Sharing out the kinetic energy in He₆H₂¹³⁺ as a piece of the diamond lattice

Nuclei 1–8, of charges 2, 2, 1, 2, 2, 1, 2, 2, are fixed at (0,2,3), (1,3,2), (2,0,3), (2,2,1), (3,1,2), (3,3,0), (4,2,3) and (5,3,2), in units of 0.6/√3. An electron in ℝ³, at distances r₁, …, r₈ from them, has H = −½Δ − 2/r₁ − 2/r₂ − 1/r₃ − 2/r₄ − 2/r₅ − 1/r₆ − 2/r₇ − 2/r₈ in atomic units. How well do fragments of fewer than 8 nuclei bound its ground energy E from below?

Bounds are rounded outwards (lower ones down, upper ones up). Gaps, and the percentages of them closed, come from the printed bounds.

The point group C₂ makes the sites within {1,8}, {2,7}, {3,6} and {4,5} equivalent. The distances are
site | to 1 | to 2 | to 3 | to 4 | to 5 | to 6 | to 7 | to 8
1 | 0 | 0.6 | 0.980 | 0.980 | 1.15 | 1.51 | 1.39 | 1.8
2 | 0.6 | 0 | 1.15 | 0.6 | 0.980 | 0.980 | 1.15 | 1.39
3 | 0.980 | 1.15 | 0 | 0.980 | 0.6 | 1.51 | 0.980 | 1.51
4 | 0.980 | 0.6 | 0.980 | 0 | 0.6 | 0.6 | 0.980 | 1.15

If H is an average of Hamiltonians with charges on fewer sites, E is at least the average of their ground energies, since H's ground state is a trial state for each of these fragments. If each fragment's weight is shared among its images under C₂, it's enough to match the total charges 4 on {1,8}, 4 on {2,7}, 2 on {3,6} and 4 on {4,5}. Single atoms do best with charge 14 each and the weights 2/7, 2/7, 1/7 and 2/7, which gives E ≥ −98. For more sites, a search with linear programs picks weights, and charges in steps of 1. Beyond pairs it skips some sets of sites, favouring the most spread out. Pairs are certified in spheroidal coordinates, larger fragments by Birman–Schwinger.

With nearest-neighbour pairs:
−½Δ − 7/r₁ − 7/r₂ (sites 0.6 apart) ≥ −38.18, weight 4/7
−½Δ − 7/r₃ − 7/r₅ (sites 0.6 apart) ≥ −38.18, weight 2/7
−½Δ − 7/r₄ − 7/r₅ (sites 0.6 apart) ≥ −38.18, weight 1/7
The charges add up: (4/7)(7) = 4 on {1,8}; (4/7)(7) = 4 on {2,7}; (2/7)(7) = 2 on {3,6}; (2/7)(7) + (1/7)(14) = 4 on {4,5}. So E ≥ −(4/7)(38.18) − (2/7)(38.18) − (1/7)(38.18) ≥ −38.18.

With all pairs:
−½Δ − 7/r₁ − 7/r₅ (sites 1.15 apart) ≥ −30.72, weight 4/7
−½Δ − 7/r₂ − 7/r₇ (sites 1.15 apart) ≥ −30.72, weight 2/7
−½Δ − 7/r₃ − 7/r₆ (sites 1.51 apart) ≥ −29.16, weight 1/7
The charges add up: (4/7)(7) = 4 on {1,8}; (2/7)(14) = 4 on {2,7}; (1/7)(14) = 2 on {3,6}; (4/7)(7) = 4 on {4,5}. So E ≥ −(4/7)(30.72) − (2/7)(30.72) − (1/7)(29.16) ≥ −30.50.

With triples:
−½Δ − 5/r₁ − 5/r₄ − 5/r₇ (sites 0.980, 1.39, 0.980 apart) ≥ −23.27, weight 8/15
−½Δ − 4/r₁ − 4/r₅ − 4/r₆ (sites 1.15, 1.51, 0.980 apart) ≥ −16.23, weight 1/3
−½Δ − 5/r₂ − 5/r₃ − 5/r₇ (sites 1.15, 1.15, 0.980 apart) ≥ −22.95, weight 2/15
The charges add up: (8/15)(5) + (1/3)(4) = 4 on {1,8}; (8/15)(5) + (2/15)(10) = 4 on {2,7}; (1/3)(4) + (2/15)(5) = 2 on {3,6}; (8/15)(5) + (1/3)(4) = 4 on {4,5}. So E ≥ −(8/15)(23.27) − (1/3)(16.23) − (2/15)(22.95) ≥ −20.89.

With quadruples:
−½Δ − 3/r₁ − 3/r₂ − 3/r₆ − 4/r₇ (sites 0.6, 1.51, 1.39, 0.980, 1.15, 1.15 apart) ≥ −16.72, weight 2/23
−½Δ − 4/r₁ − 3/r₄ − 2/r₅ − 3/r₇ (sites 0.980, 1.15, 1.39, 0.6, 0.980, 0.6 apart) ≥ −16.48, weight 54/161
−½Δ − 5/r₁ − 4/r₄ − 3/r₅ − 4/r₇ ≥ −24.21, weight 26/161
−½Δ − 4/r₁ − 3/r₄ − 3/r₅ − 4/r₈ (sites 0.980, 1.15, 1.8, 0.6, 1.15, 0.980 apart) ≥ −18.48, weight 32/161
−½Δ − 4/r₂ − 4/r₃ − 4/r₆ − 4/r₇ (sites 1.15, 0.980, 1.15, 1.51, 0.980, 1.15 apart) ≥ −20.60, weight 5/23
The charges add up: (2/23)(3) + (54/161)(4) + (26/161)(5) + (32/161)(8) = 4 on {1,8}; (2/23)(7) + (54/161)(3) + (26/161)(4) + (5/23)(8) = 4 on {2,7}; (2/23)(3) + (5/23)(8) = 2 on {3,6}; (54/161)(5) + (26/161)(7) + (32/161)(6) = 4 on {4,5}. So E ≥ −(2/23)(16.72) − (54/161)(16.48) − (26/161)(24.21) − (32/161)(18.48) − (5/23)(20.60) ≥ −19.05.

All 8 nuclei together, with 9 Sturmian shells each, give −17.768 ≤ E ≤ −17.727 in 2.7 s. Gaps are measured from −17.727.
fragments | site sets tried | lower | gap/(−E) | previous gap closed | added time
atoms | 4 | −98 | 453% | – | –
nearest-neighbour pairs | 4 | −38.18 | 115% | 75% | 0.1 s
all pairs | 16 | −30.50 | 72% | 38% | 0.4 s
triples | 15 | −20.89 | 18% | 75% | 11 s
quadruples | 12 | −19.05 | 7.5% | 58% | 30 s

By weight, the chosen pairs are 1.20 apart, against 1.03 over all 28 pairs. Searching again without one pair and its equivalents takes −30.50 to −30.63 for {3,6}, −30.55 for {1,5} and −30.53 for {2,7}. The pair bound lets each fragment choose its own state, with these uncertified moments:
state | ⟨−½Δ⟩ | ⟨1/r⟩ at 1,8 | ⟨1/r⟩ at 2,7 | ⟨1/r⟩ at 3,6 | ⟨1/r⟩ at 4,5
{1,5}, charges 7, 7 | 23.9 | 3.90 | – | – | 3.90
{2,7}, charges 7, 7 | 23.9 | – | 3.90 | – | –
{3,6}, charges 7, 7 | 24.4 | – | – | 3.82 | –
all 8 | 4.0 | 1.09 | 1.58 | 1.24 | 2.16
On average they pay 24.0 of kinetic energy for 54.5 of attraction, where the real state pays 4.0 for 21.7.

The nuclei repel by at least 93.81, so the −38.18 from nearest-neighbour pairs, unlike the atoms' bound, puts this geometry above −2, the energy of He⁺ and 7 distant bare nuclei.